Three charges, L = 1 with even parity: a lower bound from the local energy, built term by term

Particles 1 and 2 move with masses 1 and 4 and charges −1 and −1, around a fixed particle 3 of charge 1.5. The distances of 1 and 2 from 3 are a and b, and from each other u. Throughout, ∇² stands for Σ∇ᵢ²/mᵢ and ∇f·∇g for Σ∇ᵢf·∇ᵢg/mᵢ, summed over the moving particles. E is the lowest level with orbital angular momentum 1 and even parity. In units with ħ = 1, in which the Coulomb energy of unit charges at unit distance is 1,
  H = −∇²/2 + V, with V = −3/(2a) − 3/(2b) + 1/u.
A large variational calculation gives E ≈ −1.15742 (computed), and the continuum for this symmetry starts at −1.125 (the symmetry rules out s orbitals). The task is to prove a lower bound without a basis set.

The configurations are |a − b| ≤ u ≤ a + b. The cosines of the triangle's angles at 1, 2 and 3 are c₁ = (a² + u² − b²)/(2au), c₂ = (b² + u² − a²)/(2bu) and c = (a² + b² − u²)/(2ab). The Cartesian coordinates x₁, y₁, x₂, y₂ are measured from 3. The lowest state with angular momentum 0 about the z axis is unique and has no nodes beyond those that its symmetry forces, so it is χ times a function of a, b and u, where χ = x₁y₂ − y₁x₂. As ∇²χ = 0, ∇²(χf) = χΔf, where Δf = ∇²f + 2∇χ·∇f/χ. Then
  |∇a|² = 1, |∇b|² = 1/4, |∇u|² = 5/4, ∇a·∇b = 0, ∇a·∇u = c₁, ∇b·∇u = c₂/4, Δa = 4/a, Δb = 1/b, Δu = 5/u.

The local energy of φ = χ exp(−S) is
  W = Hφ/φ = V + ΔS/2 − |∇S|²/2.
For any state ψ of this form, integration by parts gives ⟨ψ|H − W|ψ⟩ = ∫|∇ψ − ψ∇φ/φ|²/2 ≥ 0, so E ≥ inf W (Barta's inequality). Here S must be finite inside the region. It may have cusps, but no kink across a surface, which would add a delta function to W. W is concave in the coefficients of S, so optimizing them is a convex problem with one constraint for each configuration, and only a few constraints are active. Adding a multiple of f to S changes W at the rate Δf/2 − ∇S·∇f. It can raise the best bound by at most its coefficient times the sum of these rates, weighted by the active constraints' Lagrange multipliers. Limits are for ε → 0⁺. Where W diverges, the constraint is that its leading coefficient is not negative, and the rates are those of that coefficient. The rates use the printed coefficients. Multipliers and optimized values are only computed. The multipliers add up to 1, apart from those where W diverges, and negligible ones are left out. “Proved” means that W ≥ the bound, with its denominators cleared, was verified rigorously for all configurations by Bernstein subdivision. Proved bounds are rounded down, and the gaps and their percentages come from the bounds and E as printed.

Start with S = αa + βb + γu, for which
  W = (4α − 3)/(2a) + (β − 3)/(2b) + (5γ + 2)/(2u) − α²/2 − β²/8 − 5γ²/8 − αγc₁ − βγc₂/4.
With γ = 0, β = 3 and α = 0.75, E ≥ −1.41 is proved, which leaves a gap of 0.25 to the computed E.
At the optimum, the active constraints are:
  (1) a = 1/ε + 2, b = 2, u = 1/ε (particle 1 far away, in line on the same side of 3): W → −α²/2 − αγ − β²/8 + βγ/4 − 5γ²/8 + β/4 − 3/4, multiplier 1
  (2) a = 2 + ε, b = ε, u = 2 (particle 2 at 3, in line on the same side of 3): εW → β/2 − 3/2, multiplier 1
  (3) a = ε, b = 2 + ε, u = 2 (particle 1 at 3, in line on the same side of 3): εW → 2α − 3/2, multiplier 0.37
Constraint (1) lies on a = 1/ε + ℓ, b = ℓ, u = 1/ε for some ℓ, where
  W → (β − 3)/(2ℓ) − (α + γ)²/2 − (β − γ)²/8.

Each new term comes from a scan of simple ones, with constants sized from the variational wave function. Every candidate in turn is added, with all the coefficients roughly optimized, and one is picked by how much of the gap it closes, with a penalty for a long Δf. The other candidates shown are sampled afterwards, favouring those that gain, but leaving out any that beat it or nearly tie. Pairs of the candidates shown are tried too, though some may be skipped. A pair is kept only if it looks clearly better than those tried that include the term picked and have no tiny coefficient. The search also tries dropping a term that it added earlier, or changing any constant in it. These tries are reported only when they are adopted.

Round 1. About 190 candidates are tried for a term δf, including these:
  f = ab/(a + b + u), Δf = (a³ − 3a²b + 3a²u − 12ab² + 4b³ + 12b²u)/(4abu(a + b + u)).
  f = a²/(b + u), Δf = 10/(b + u) − a²/(b(b + u)²) − 5a²/(u(b + u)²) − 4ac₁/(b + u)² + a²(3 + c₂)/(b + u)³.
  f = b²/(5 + a + u)², Δf = 5/(2(5 + a + u)²) − 8b²/(a(5 + a + u)³) − 10b²/(u(5 + a + u)³) − 2bc₂/(5 + a + u)³ + 3b²(9 + 8c₁)/(2(5 + a + u)⁴).
  f = u²/(10 + u), Δf = 25/(2(10 + u)) − 10u/(10 + u)² + 5u²/(2(10 + u)³).
One more from the sample is left out, because its weighted sum of rates is unreliable.
With all the coefficients optimized again:
  f | rates at (1), (2), (3) | weighted sum | best δ | bound
  ab/(a + b + u) | −0.25, 0.25, 1 | 0.37 | 0.69 | −1.240
  a²/(b + u) | −1, −0.5, 0 | −1.5 | −0.18 | −1.292
  b²/(5 + a + u)² | 0, 0, −0.047 | −0.017 | no gain (meaning under about 1% of what is left to gain)
  u²/(10 + u) | 0, 0, 0 | 0 | no gain
Keep ab/(a + b + u), so that S = αa + βb + γu + δab/(a + b + u).
With δ = 0.7, γ = 0, β = 2.65 and α = 0.48, E ≥ −1.241 is proved, which leaves a gap of 0.084.
At the optimum, the active constraints are:
  (1) a = 2/ε, b = 1/ε, u = 1/ε (both far away, in line on the same side of 3): W → −α²/2 − αγ − β²/8 + βγ/4 − βδ/8 − 5γ²/8 + γδ/8 − δ²/32, multiplier 0.6
  (2) a = 1/ε², b = 1/ε, u = 1/ε² + 1/ε (both far away, in line on opposite sides of 3): W → −α²/2 − αγ − β²/8 − βγ/4 − βδ/8 − 5γ²/8 − γδ/8 − δ²/32, multiplier 0.4
  (3) a = 2 + ε, b = ε, u = 2 (particle 2 at 3, in line on the same side of 3): εW → β/2 + δ/4 − 3/2, multiplier 1.2
  (4) a = ε, b = 0.84ε, u = 1.84ε (both at 3, in line on opposite sides of 3): the coefficient of 1/ε in W, multiplier 0.24

Round 2. About 190 candidates are tried for a term ηf, including these:
  f = ln(30 + a), Δf = 4/(a(30 + a)) − 1/(30 + a)².
  f = (b − u)/(3 + b + u), Δf = 1/(b(3 + b + u)) − 5/(u(3 + b + u)) − (b − u)/(b(3 + b + u)²) − 5(b − u)/(u(3 + b + u)²) + 2/(3 + b + u)² + (3 + c₂)(b − u)/(3 + b + u)³.
  f = ln(3 + b + u), Δf = 1/(b(3 + b + u)) + 5/(u(3 + b + u)) − (3 + c₂)/(2(3 + b + u)²).
  f = au/(5 + a + u)², Δf = 5a/(u(5 + a + u)²) + 4u/(a(5 + a + u)²) + 2c₁/(5 + a + u)² − a(15 + 4c₁)/(5 + a + u)³ − 4u(3 + c₁)/(5 + a + u)³ + 3au(9 + 8c₁)/(2(5 + a + u)⁴).
With all the coefficients optimized again:
  f | rates at (1), (2), (3), (4) | weighted sum | best η | bound
  ln(30 + a) | 0, 0, 0, 0.067 | 0.016 | 20 | −1.178
  (b − u)/(3 + b + u) | 0, 0, 0.14, −0.25 | 0.11 | no gain
  ln(3 + b + u) | 0, 0, 0.1, 0.65 | 0.28 | 0.40 | −1.205
  au/(5 + a + u)² | 0, 0, 0, 0 | 0 | no gain
Keep ln(30 + a), so that S = αa + βb + γu + δab/(a + b + u) + η ln(30 + a).
With η = 20, δ = 0.74, γ = −0.005, β = 2.657 and α = −0.19, E ≥ −1.179 is proved, which leaves a gap of 0.022.
At the optimum, the active constraints are:
  (1) a = 4.8, b = 0.44, u = 5.24 (in line on opposite sides of 3): multiplier 0.51
  (2) a = 11.3, b = 1.3, u = 10 (in line on the same side of 3): multiplier 0.4
  (3) a = 3.4, b = 1/ε + 3.4, u = 1/ε (particle 2 far away, in line on the same side of 3): multiplier 0.09
  (4) a = ε, b = 0.8ε, u = 1.8ε (both at 3, in line on opposite sides of 3): εW → 2α + 5β/8 + 25γ/18 + 127δ/432 + η/15 − 203/72, multiplier 0.021
Constraint (3) lies on a = ℓ, b = 1/ε + ℓ, u = 1/ε for some ℓ, where
  W → (4α + 2δ − 3)/(2ℓ) − (β + γ)²/8 + 2η/(ℓ(30 + ℓ)) − η/(2(30 + ℓ)²) − (α − γ + 0.5δ + η/(30 + ℓ))²/2.

Round 3. About 190 candidates are tried for a term ζf, including these:
  f = ln(3 + a + b), Δf = 4/(a(3 + a + b)) + 1/(b(3 + a + b)) − 5/(4(3 + a + b)²).
  f = ln(3 + u), Δf = 5/(u(3 + u)) − 5/(4(3 + u)²).
  f = b²/(a + u), Δf = 5/(2(a + u)) − 4b²/(a(a + u)²) − 5b²/(u(a + u)²) − bc₂/(a + u)² + b²(9 + 8c₁)/(2(a + u)³).
  f = a(b − u)/(30 + b + u).
  f = u²/(a + b), Δf = 25/(2(a + b)) − 4u²/(a(a + b)²) − u²/(b(a + b)²) − u(4c₁ + c₂)/(a + b)² + 5u²/(2(a + b)³).
  f = a(b − u)/(10 + b + u).
  f = ln(0.3 + a + b − u), Δf = 4/(a(0.3 + a + b − u)) + 1/(b(0.3 + a + b − u)) − 5/(u(0.3 + a + b − u)) − (5 − 4c₁ − c₂)/(2(0.3 + a + b − u)²).
With all the coefficients optimized again:
  f | rates at (1), (2), (3), (4) | weighted sum | best ζ | bound
  ln(3 + a + b) | 0.043, −0.034, 0, 0.88 | 0.027 | 0.29 | −1.1747
  ln(3 + u) | −0.088, 0.052, 0, 0.46 | −0.014 | −0.069 | −1.1772
  b²/(a + u) | 0.059, −0.034, −1.3, 0.24 | −0.095 | −0.0070 | −1.1774
  a(b − u)/(30 + b + u) | 0.11, −0.27, 0, 0 | −0.052 | −0.017 | −1.1771
  u²/(a + b) | −1.7, 1.5, 1.1, 0.15 | −0.16 | −0.033 | −1.1743
  a(b − u)/(10 + b + u) | 0.25, −0.47, 0, 0 | −0.061 | −0.022 | −1.1768
  ln(0.3 + a + b − u) | 3.6, −0.47, −0.18, 4.1 | 1.7 | 0.0061 | −1.1734
Keep ln(0.3 + a + b − u), so that S = αa + βb + γu + δab/(a + b + u) + η ln(30 + a) + ζ ln(0.3 + a + b − u).
With ζ = 0.006, η = 20, δ = 0.75, γ = 0.002, β = 2.65 and α = −0.209, E ≥ −1.1736 is proved, which leaves a gap of 0.016.
At the optimum, the active constraints are:
  (1) a = 7.06, b = 0.6, u = 7.22 (103° apart as seen from 3): multiplier 0.758
  (2) a = 10, b = 1, u = 9 (in line on the same side of 3): multiplier 0.2
  (3) a = 3.1, b = 1/ε + 1.6, u = 1/ε + 1.5 (particle 2 far away, 88° apart as seen from 3): multiplier 0.04
  (4) a = 1/ε², b = 1/ε, u = 1/ε² + 1/ε (both far away, in line on opposite sides of 3): W → −α²/2 − αγ − β²/8 − βγ/4 − βδ/8 − 5γ²/8 − γδ/8 − δ²/32, multiplier 0.002
  (5) a = ε, b = 0.8ε, u = 1.8ε (both at 3, in line on opposite sides of 3): εW → 2α + 5β/8 + 25γ/18 + 127δ/432 + 445ζ/108 + η/15 − 203/72, multiplier 0.027

Round 4. Try other constants in the term ln(30 + a), written as ln(k + a):
  k = 5: −1.1706
  k = 10: −1.1715
Keep k = 5, so that S = αa + βb + γu + δab/(a + b + u) + η ln(5 + a) + ζ ln(0.3 + a + b − u).
With ζ = 0.01, η = 1.3, δ = 0.75, γ = 0.003, β = 2.644 and α = 0.2, E ≥ −1.1713 is proved, which leaves a gap of 0.014.
At the optimum, the active constraints are:
  (1) a = 6.37, b = 0.58, u = 6.53 (104° apart as seen from 3): multiplier 0.74
  (2) a = 13.1, b = 1.1, u = 12 (in line on the same side of 3): multiplier 0.21
  (3) a = 2.4, b = 1/ε + 0.9, u = 1/ε + 1.5 (particle 2 far away, 104° apart as seen from 3): multiplier 0.03
  (4) a = 0.8, b = 0.5, u = 1.3 (in line on opposite sides of 3): multiplier 0.02

Round 5. About 190 candidates are tried for a term κf, including these:
  f = ln(0.3 + b²), Δf = 5/(2(0.3 + b²)) − b²/(0.3 + b²)².
  f = (b − u)/(10 + a), Δf = 1/(b(10 + a)) − 5/(u(10 + a)) − 4(b − u)/(a(10 + a)²) + 2c₁/(10 + a)² + 2(b − u)/(10 + a)³.
  f = ln(3 + b²), Δf = 5/(2(3 + b²)) − b²/(3 + b²)².
  f = ln(30 + (a − b)²), Δf = 8(a − b)/(a(30 + (a − b)²)) − 2(a − b)/(b(30 + (a − b)²)) + 5/(2(30 + (a − b)²)) − 5(a − b)²/(30 + (a − b)²)².
One more from the sample is left out, because its weighted sum of rates is unreliable.
With all the coefficients optimized again:
  f | rates at (1), (2), (3), (4) | weighted sum | best κ | bound
  ln(0.3 + b²) | 0.19, −0.54, 0, 0.59 | 0.039 | no gain
  (b − u)/(10 + a) | 0.019, −0.044, 0.017, −0.019 | 0.0050 | 0.79 | −1.1689
  ln(3 + b²) | 0.10, −0.13, 0, 0.16 | 0.050 | 0.11 | −1.1676
  ln(30 + (a − b)²) | −0.023, 0.020, 0, 0.075 | −0.011 | −0.15 | −1.1694
Keep ln(3 + b²), so that S = αa + βb + γu + δab/(a + b + u) + η ln(5 + a) + ζ ln(0.3 + a + b − u) + κ ln(3 + b²).
With κ = 0.11, ζ = 0.02, η = 1.5, δ = 0.72, γ = 0.015, β = 2.612 and α = 0.153, E ≥ −1.1679 is proved, which leaves a gap of 0.010.

So far, S = 0.153a + 2.612b + 0.015u + 0.72ab/(a + b + u) + 1.5 ln(5 + a) + 0.02 ln(0.3 + a + b − u) + 0.11 ln(3 + b²)
gives E ≥ −1.1679. The gap is 4.1% of the first one, and 32% of the binding energy. Optimized, all the terms give −1.1676, and leaving out one that was added earlier would give:
  without ab/(a + b + u): −1.327
  without ln(5 + a): −1.207
  without ln(0.3 + a + b − u): −1.179

The search went further. Those steps are left out, as each gained little or was not proved, but they did lead to a better bound. The best one proved is E ≥ −1.1651, which leaves a gap of 0.0077, and comes from
  S = 0.152a + 2.62b − 0.017u + 0.71ab/(a + b + u) + 1.6 ln(5 + a) + 0.012 ln(0.3 + a + b − u) + 0.09 ln(3 + b²) + 0.6 ln(300 + u²) + 0.2b/(5 + a + u).